Slowest relaxation of collisions that conserve two charges

N particles react by
A + C ⇌ 2B, k = 12 forward, 9 back
A + D ⇌ B + C, k = 6 forward, 9 back
A + F ⇌ B + E, k = 1 forward, 3 back
B + D ⇌ 2C, k = 2 forward, 4 back
B + F ⇌ C + E, k = 1 forward, 4 back
C + F ⇌ D + E, k = 2 forward, 4 back
at rates k·nn′/N, or k·n(n − 1)/N for like reactants. Bound the master equation's least nonzero decay rate Δ, over all compositions, as N → ∞.

All bounds are rounded outwards (lower ones down, upper ones up). The percentage width comes from the printed bounds.

Write dp/dt = −Hp/N. Detailed balance holds at A:B:C:D:E:F = 3:2:1:1:1:2, so H is similar to a sum of positive terms hᵢⱼ, one for each pair of particles. It conserves n(B) + 2n(C) + 3n(D) − n(E) and n(B) + 2n(C) + 3n(D) + n(F). Two particles: H = [[12,−18], [−12,18]] on AC,BB; H = [[6,−9], [−6,9]] on AD,BC; H = [[1,−3], [−1,3]] on AF,BE; H = [[2,−8], [−2,8]] on BD,CC; H = [[1,−4], [−1,4]] on BF,CE; H = [[2,−4], [−2,4]] on CF,DE; and H = 0 on any other pair. So a pair term has norm 30.

Upper bounds. The fractions obey a′ = −12ac − 6ad − af + 9b² + 9bc + 3be, b′ = 24ac + 6ad + af − 18b² − 9bc − 2bd − 3be − bf + 4c² + 4ce, c′ = −12ac + 6ad + 9b² − 9bc + 4bd + bf − 8c² − 4ce − 2cf + 4de, d′ = −6ad + 9bc − 2bd + 4c² + 2cf − 4de, e′ = af − 3be + bf − 4ce + 2cf − 4de, f′ = −af + 3be − bf + 4ce − 2cf + 4de. Near an equilibrium, linear observables are eigenfunctions up to an error of order 1/√N, so each nonzero eigenvalue x of the linearized dynamics is at least Δ. Among the species present, its matrix is minus the Jacobian. For absent species it is instead minus the rate matrix of one such particle in that background, which counts as lost when a reaction leaves two of them. A search for equilibria with low x gave these examples. By composition A:B:C:D:E:F,
1:0:0:0:0:0 has [[0,0,0,0,0,0], [0,0,0,0,0,0], [0,0,12,0,0,0], [0,0,0,6,0,0], [0,0,0,0,0,0], [0,0,0,0,0,1]], x³(x − 1)(x − 6)(x − 12) = 0, so Δ ≤ 1.
0:0:0:0:0:1 has [[1,0,0,0,0,0], [0,1,0,0,0,0], [0,0,2,0,0,0], [0,0,0,0,0,0], [0,0,0,0,0,0], [0,0,0,0,0,0]], x³(x − 1)²(x − 2) = 0, so Δ ≤ 1.
18:0:0:0:1:0 has [[0,0,0,0,0,0], [0,3,0,0,0,−18], [0,0,220,0,0,0], [0,0,0,112,0,0], [0,0,0,0,0,0], [0,−3,0,0,0,18]]/19, x³(19x − 21)(19x − 112)(19x − 220) = 0, so Δ ≤ 21/19.
0:0:0:1:0:12 has [[18,0,0,0,0,0], [0,14,0,0,0,0], [0,0,24,0,−4,0], [0,0,0,0,0,0], [0,0,−24,0,4,0], [0,0,0,0,0,0]]/13, x³(13x − 14)(13x − 18)(13x − 28) = 0, so Δ ≤ 14/13.
0:0:0:0:1:4 has [[4,−3,0,0,0,0], [−4,7,−4,0,0,0], [0,−4,12,−4,0,0], [0,0,−8,4,0,0], [0,0,0,0,0,0], [0,0,0,0,0,0]]/5, x³(125x³ − 675x² + 960x − 304) = 0, so Δ ≤ 0.4438.
81:36:12:8:162:216 has [[408,−1242,648,486,−108,81], [−552,2122,−2364,−414,60,−45], [96,−788,2568,−1278,16,−12], [48,−92,−852,1206,32,−24], [−216,270,216,648,188,−141], [216,−270,−216,−648,−188,141]]/515, so Δ ≤ 1.184.

Lower bounds. H² sums products of pair terms that coincide (≥ 0), share one particle (T) or are disjoint (R ≥ 0). If T + tR ≥ κH for n particles and some fixed t, averaging over the n-subsets of N particles gives T + tR(n − 3)/(N − 3) ≥ κH(N − 2)/(n − 2). For large N the left side is at most H², so Δ ≥ κ/(n − 2). For n = 3, κ is the least generalized eigenvalue away from the zero mode. On the worst classes of connected states on which H acts, leaving out repeated spectra:
AAD,ABC,BBB: H = [[12,−9,0], [−12,21,−54], [0,−12,54]], T = [[72,−162,486], [−216,702,−2430], [144,−540,1944]], κ² − 42κ + 108 = 0, κ = 21 − 3√37
AAF,ABE: H = [[2,−3], [−2,3]], T = [[2,−3], [−2,3]], κ = 1
ABF,ACE,BBE: H = [[2,−4,−6], [−1,16,−18], [−1,−12,24]], T = [[5,20,−60], [5,96,−174], [−10,−116,234]], 7κ² − 78κ + 95 = 0, κ = (39 − 2√214)/7
ACF,ADE,BBF,BCE: H = [[15,−4,−18,−3], [−2,10,0,−9], [−12,0,20,−4], [−1,−6,−2,16]], T = [[76,−58,−84,27], [−29,48,54,−93], [−56,72,74,−88], [9,−62,−44,154]], 170κ³ − 2531κ² + 7226κ + 6253 = 0, κ = −0.6906
ADD,BCD,CCC: H = [[12,−9,0], [−12,11,−24], [0,−2,24]], T = [[72,−72,216], [−96,122,−600], [24,−50,384]], κ² − 22κ + 78 = 0, κ = 11 − √43
ADF,BCF,BDE,CCE: H = [[7,−9,−3,0], [−6,12,−4,−8], [−1,−2,9,−8], [0,−1,−2,16]], T = [[12,−30,0,96], [−20,62,−26,−152], [0,−13,52,−104], [8,−19,−26,160]], 53κ³ − 902κ² + 3729κ − 1716 = 0, κ = 0.5247
AEF,BEE: H = [[1,−6], [−1,6]], T = [[3,−18], [−3,18]], κ = 3
AFF,BEF,CEE: H = [[2,−3,0], [−2,4,−8], [0,−1,8]], T = [[2,−6,24], [−4,13,−56], [2,−7,32]], κ² − 5κ + 1 = 0, κ = (5 − √21)/2
BDD,CCD: H = [[4,−8], [−4,8]], T = [[8,−16], [−8,16]], κ = 2
BDF,CCF,CDE: H = [[3,−8,−4], [−2,12,−4], [−1,−4,8]], T = [[4,−24,8], [−6,72,−48], [2,−48,40]], 5κ² − 42κ + 36 = 0, κ = (21 − 3√29)/5
BFF,CEF,DEE: H = [[2,−4,0], [−2,6,−8], [0,−2,8]], T = [[2,−12,32], [−6,28,−64], [4,−16,32]], κ² − 5κ − 4 = 0, κ = (5 − √41)/2
CDF,DDE: H = [[2,−8], [−2,8]], T = [[8,−32], [−8,32]], κ = 4
That proves nothing.
For n = 4, t = 1, κ is the least generalized eigenvalue away from the zero mode. On the worst classes of connected states on which H acts, leaving out repeated spectra:
ABFF,ACEF,ADEE,BBEF,BCEE: H = [[4,−4,0,−6,0], [−2,19,−8,−18,−6], [0,−2,14,0,−9], [−2,−12,0,26,−8], [0,−1,−6,−2,23]], T + R = [[18,0,32,−84,72], [0,211,−180,−246,−12], [4,−45,128,54,−186], [−28,−164,144,346,−280], [6,−2,−124,−70,406]], 495κ⁴ − 19810κ³ + 249830κ² − 1031587κ + 428390 = 0, κ = 0.4659
AFFF,BEFF,CEEF,DEEE: H = [[3,−3,0,0], [−3,5,−8,0], [0,−2,10,−12], [0,0,−2,12]], T + R = [[6,−12,24,0], [−12,28,−80,96], [6,−20,88,−192], [0,4,−32,96]], κ(κ − 4)(κ − 11) = 0, κ = 0
BFFF,CEFF,DEEF: H = [[3,−4,0], [−3,8,−8], [0,−4,8]], T + R = [[6,−24,32], [−18,64,−80], [12,−40,48]], κ² − 8κ − 4 = 0, κ = 4 − 2√5
That proves nothing.

Lower bounds on Δ as n grows. Knabe's version uses only the n-particle gap ε and the pair term's norm, and the other columns are κ/(n − 2):
n | largest matrix | gap ε of H ≥ | Knabe (ε − 30)/(n − 2) | t = 0 | t = 1 | t = 100 | seconds
3 | 4 | 4.354 | none | fails (≈ −0.70) | fails (≈ −0.70) | fails (≈ −0.70) | 0.04
4 | 6 | 4.45 | none | fails (≈ −0.24) | fails (≈ −0.24) | fails (≈ −0.24) | 0.07
5 | 9 | 4.543 | none | fails (≈ −0.029) | fails (≈ −0.029) | fails (≈ −0.029) | 0.1
7 | 18 | 4.992 | none | 0.0437 | 0.0437 | 0.0437 | 0.7
10 | 40 | 6.202 | none | 0.171 | 0.171 | 0.171 | 2

So 0.171 ≤ Δ ≤ 0.4438, a width of 61% of the upper bound. A worst state (uncertified) at n = 10, t = 100 has mean composition 5:2:<1:3:12:78%, against 0:0:0:0:20:80% for the best equilibrium above.